Half molecule, half atom: a lower bound for masses 1, 0.8 and 1/2 and charges −1, −1 and 2

In the 3D continuum (ħ = 1), three particles with masses 1, 0.8 and 1/2 and charges −1, −1 and 2 have
H = p₁²/2 + 5p₂²/8 + p₃² + 1/r₁₂ − 2/r₁₃ − 2/r₂₃.
E is the bottom of the spectrum at zero total momentum.

Final and intermediate bounds are rounded outwards (lower ones down, upper ones up), with their coefficients and those of P rounded in the safe direction. Gaps come from the printed bounds.

1. The split. H is the sum of a molecule with 1 and 2 fixed and an atom with 3 fixed, so E is at least the sum of their lowest energies:
H′ = p₃² + 1.24(0.8/r₁₂ − 1/r₁₃ − 1/r₂₃),
H″ = p₁²/2 + 5p₂²/8 + 1/(125r₁₂) − 0.76/r₁₃ − 0.76/r₂₃.
By scaling, H′ is at least (1/2)·1.24² times the least value of ε + 0.8/R, where ε is the lowest level of h = −∇²/2 − 1/r₁ − 1/r₂ with centres R apart.

2. The molecule at a few distances. Put ξ = (r₁ + r₂)/R, η = (r₂ − r₁)/R, x = η² and ψ = (ξ + c)^σ·e^(−pξ)P(x), with σ = 2R/(2p) − 1. Then hψ/ψ + 2p²/R² = (GP/P − f)/(2r₁r₂), where y = 1/(ξ + c),
f = σ[2pc + σ + 1 − 2(p(c² − 1) + cσ)y + (σ − 1)(c² − 1)y²] and GP = (1 − x)(p²P − 2P′ − 4xP″) + 4xP′.
By Barta's inequality, P > 0 and GP ≥ P·max f prove that h is at least −2p²/R². P comes from the power series, and a polynomial is nonnegative on [0, 1] if its coefficients' running sums are.
R = 0.94, p = 0.813: σ = 1.88/1.626 − 1 ≈ 0.15621, and c = 0.93 gives f ≤ 0.4169 − 0.0110y + 0.0179y² ≤ 0.4169 for 0 < y ≤ 1/1.93. P = 1 + 0.12x has GP − 0.4169P = 0.004069 + 0.08831928x − 0.07931628x² ≥ 0. So R²ε ≥ −1.321938.
R = 1.2, p = 0.997: σ = 2.4/1.994 − 1 ≈ 0.20361, and c = 0.92 gives f ≤ 0.6186 − 0.0139y + 0.0250y² ≤ 0.6186 for 0 < y ≤ 1/1.92. P = 1 + 0.187x has GP − 0.6186P = 0.001409 + 0.198192483x − 0.185879683x² ≥ 0. So R²ε ≥ −1.988018.
R = 2, p = 1.49: σ = 4/2.98 − 1 ≈ 0.34228, and c = 0.9 gives f ≤ 1.378 − 0.017y + 0.043y² ≤ 1.381 for 0 < y ≤ 1/1.9. P = 1 + 0.41x + 0.05x² has GP − 1.381P = 0.0191 − 0.016069x + 0.131714x² − 0.111005x³ ≥ 0. So R²ε ≥ −4.4402.
R = 3.1, p = 2.09: σ = 6.2/4.18 − 1 ≈ 0.48325, and c = 0.9 gives f ≤ 2.535 − 0.036y + 0.048y² ≤ 2.535 for 0 < y ≤ 1/1.9. P = 1 + 0.91x + 0.23x² has GP − 2.535P = 0.0131 + 0.000021x + 1.046642x² − 1.004663x³ ≥ 0. So R²ε ≥ −8.7362.
R = 5, p = 3.03: σ = 10/6.06 − 1 ≈ 0.65017, and c = 0.9 gives f ≤ 4.619 − 0.012y + 0.044y² ≤ 4.625 for 0 < y ≤ 1/1.9. P = 1 + 2.27x + 1.23x² + 0.31x³ has GP − 4.625P = 0.0159 + 0.020993x + 0.063114x² + 3.139822x³ − 2.846079x⁴ ≥ 0. So R²ε ≥ −18.3618.

3. Between them. R²ε is concave, since in units of R the operator R²h is linear in R. So it lies above its chords, and for U = ε + 0.8/R:
R ≤ 0.64: the united atom gives R²ε ≥ −2R², and U ≥ −0.75.
0.64 to 0.94: R²ε ≥ 0.253 − 1.676R, so U ≥ 0.253/R² − 0.876/R ≥ −0.752, with the minimum at R = 0.64.
0.94 to 1.2: R²ε ≥ 1.086 − 2.562R, so U ≥ 1.086/R² − 1.762/R ≥ −0.715, with the minimum at R = 1.2.
1.2 to 2: R²ε ≥ 1.691 − 3.066R, so U ≥ 1.691/R² − 2.266/R ≥ −0.760, with the minimum at R ≈ 1.49.
2 to 3.1: R²ε ≥ 3.371 − 3.906R, so U ≥ 3.371/R² − 3.106/R ≥ −0.716, with the minimum at R ≈ 2.17.
3.1 to 5: R²ε ≥ 6.971 − 5.067R, so U ≥ 6.971/R² − 4.267/R ≥ −0.653, with the minimum at R ≈ 3.27.
R ≥ 5: ε rises with R (Lieb and Simon), so U ≥ −18.3618/5² ≥ −0.735.
So H′ ≥ −(1/2)·1.24²·0.760 ≥ −0.585.

4. The atom. Without 1/(125r₁₂) the ground state is exp(−0.76r₁₃ − 0.608r₂₃), at −0.2888 − 0.23104 = −0.51984, and the next level is 0.17328 higher. The bare ground state has ⟨r₁₂⟩ = 3/1.52 + 3/1.216 − (3·0.76² + 7·0.76·0.608 + 3·0.608²)/(2·1.368³) ≤ 3.255, so by Cauchy–Schwarz 1/(125r₁₂) is at least 0.008/3.255 times its projector. That lifts this one state and leaves the next level where it is.
H″ ≥ −0.51984 + min(0.008/3.255, 0.17328) ≥ −0.518. Together, E ≥ −0.585 − 0.518 = −1.103.

5. Bazley's bound on the whole of H. With p₃² dropped, the bare state exp(−2r₁₃ − 1.6r₂₃) has ⟨r₁₂⟩ ≤ 1.237, and the same projection gives E ≥ −3.6 + min(1/1.237, 1.2) ≥ −2.792.

6. A trial state. Any state's mean energy bounds E from above. Put r₁₂ = x + y, r₁₃ = x + z, r₂₃ = y + z, with volume r₁₂r₁₃r₂₃ dx dy dz. For the weight exp(−αx − βy − γz), let Π = αβγ. In units of 1/Π³, the overlap (the integral of 1) is 2(α + β + γ)(αβ + αγ + βγ) − 4Π, and the integral of 1/r₁₂ is 2α²β² + (α + β + γ)Π. By parts, ψ = e^(−F) has ⟨p²⟩ = ⟨∇²F⟩/2. Take ψ = exp(−r₁₂/2 − 5r₁₃/2 − 2r₂₃).
ψ² has (α, β, γ) = (6, 5, 9), Π = 270 and overlap 2·20·129 − 4·270 = 4080. 1/r₁₂ gives 2·30² + 5400 = 7200, 1/r₁₃ gives 2·54² + 5400 = 11232 and 1/r₂₃ gives 2·45² + 5400 = 9450.
Then p₁² gives (1/2)·7200 + (5/2)·11232 = 31680, p₂² gives (1/2)·7200 + 2·9450 = 22500 and p₃² gives (5/2)·11232 + 2·9450 = 46980. The kinetic energy is (1/2)·31680 + (5/8)·22500 + 46980 = 153765/2 and the net attraction is −7200 + 2·11232 + 2·9450 = 34164.
Multiplying the exponents by λ gives ⟨H⟩ ≤ 18.85λ² − 8.373λ. At λ ≈ 0.2221, E ≤ −8.373²/(4·18.85) ≤ −0.929.

Result: −1.103 ≤ E ≤ −0.929. Relative to the trial state's total binding, 0.929, the gaps are 18.7% (molecule plus atom) and 201% (Bazley). A large basis gives −0.965 (uncertified), 0.138 above the lower bound and 0.036 below the upper.

Second case. Three particles with masses 1, 0.8 and 1/2 and charges −1, −1 and 4 have
H = p₁²/2 + 5p₂²/8 + p₃² + 1/r₁₂ − 4/r₁₃ − 4/r₂₃.

1. The split.
H′ = p₃² + 2.16(0.45/r₁₂ − 1/r₁₃ − 1/r₂₃),
H″ = p₁²/2 + 5p₂²/8 + 0.028/r₁₂ − 1.84/r₁₃ − 1.84/r₂₃.
By scaling, H′ is at least (1/2)·2.16² times the least value of ε + 0.45/R, where ε is the lowest level of h = −∇²/2 − 1/r₁ − 1/r₂ with centres R apart.

2. The molecule at a few distances.
R = 0.74, p = 0.661: σ = 1.48/1.322 − 1 ≈ 0.11952, and c = 0.94 gives f ≤ 0.2824 − 0.0084y + 0.0123y² ≤ 0.2824 for 0 < y ≤ 1/1.94. P = 1 + 0.077x has GP − 0.2824P = 0.000521 + 0.036977117x − 0.033642917x² ≥ 0. So R²ε ≥ −0.873842.
R = 1.2, p = 0.997: σ = 2.4/1.994 − 1 ≈ 0.20361, and c = 0.92 gives f ≤ 0.6186 − 0.0139y + 0.0250y² ≤ 0.6186 for 0 < y ≤ 1/1.92. P = 1 + 0.187x has GP − 0.6186P = 0.001409 + 0.198192483x − 0.185879683x² ≥ 0. So R²ε ≥ −1.988018.
R = 2.5, p = 1.77: σ = 5/3.54 − 1 ≈ 0.41243, and c = 0.9 gives f ≤ 1.897 − 0.028y + 0.047y² ≤ 1.897 for 0 < y ≤ 1/1.9. P = 1 + 0.617x + 0.111x² has GP − 1.897P = 0.0019 − 0.0003497x + 0.4241856x² − 0.3477519x³ ≥ 0. So R²ε ≥ −6.2658.

3. Between them. R²ε is concave, since in units of R the operator R²h is linear in R. So it lies above its chords, and for U = ε + 0.45/R:
R ≤ 0.48: the united atom gives R²ε ≥ −2R², and U ≥ −1.063.
0.48 to 0.74: R²ε ≥ 0.301 − 1.589R, so U ≥ 0.301/R² − 1.139/R ≥ −1.078, with the minimum at R ≈ 0.529.
0.74 to 1.2: R²ε ≥ 0.919 − 2.423R, so U ≥ 0.919/R² − 1.973/R ≥ −1.059, with the minimum at R ≈ 0.932.
1.2 to 2.5: R²ε ≥ 1.961 − 3.291R, so U ≥ 1.961/R² − 2.841/R ≥ −1.029, with the minimum at R ≈ 1.38.
R ≥ 2.5: ε rises with R (Lieb and Simon), so U ≥ −6.2658/2.5² ≥ −1.003.
So H′ ≥ −(1/2)·2.16²·1.078 ≥ −2.515.

4. The atom. Without 0.028/r₁₂ the ground state is exp(−1.84r₁₃ − 1.472r₂₃), at −1.6928 − 1.35424 = −3.04704, and the next level is 1.01568 higher. The bare ground state has ⟨r₁₂⟩ = 3/3.68 + 3/2.944 − (3·1.84² + 7·1.84·1.472 + 3·1.472²)/(2·3.312³) ≤ 1.345, so by Cauchy–Schwarz 0.028/r₁₂ is at least 0.028/1.345 times its projector.
H″ ≥ −3.04704 + min(0.028/1.345, 1.01568) ≥ −3.027. Together, E ≥ −2.515 − 3.027 = −5.542.

5. Bazley's bound on the whole of H. With p₃² dropped, the bare state exp(−4r₁₃ − 3.2r₂₃) has ⟨r₁₂⟩ ≤ 0.6183, and the same projection gives E ≥ −14.4 + min(1/0.6183, 4.8) ≥ −12.783.

6. A trial state. Take ψ = exp(−r₁₂/2 − 3r₁₃/2 − 3r₂₃/2).
ψ² has (α, β, γ) = (4, 4, 6), Π = 96 and overlap 2·14·64 − 4·96 = 1408. 1/r₁₂ gives 2·16² + 1344 = 1856, 1/r₁₃ gives 2·24² + 1344 = 2496 and 1/r₂₃ gives 2·24² + 1344 = 2496.
Then p₁² gives (1/2)·1856 + (3/2)·2496 = 4672, p₂² gives (1/2)·1856 + (3/2)·2496 = 4672 and p₃² gives (3/2)·2496 + (3/2)·2496 = 7488. The kinetic energy is (1/2)·4672 + (5/8)·4672 + 7488 = 12744 and the net attraction is −1856 + 4·2496 + 4·2496 = 18112.
Multiplying the exponents by λ gives ⟨H⟩ ≤ 9.0512λ² − 12.863λ. At λ ≈ 0.7106, E ≤ −12.863²/(4·9.0512) ≤ −4.570.

Result: −5.542 ≤ E ≤ −4.570. Relative to the trial state's total binding, 4.570, the gaps are 21.3% (molecule plus atom) and 180% (Bazley). A large basis gives −4.674 (uncertified).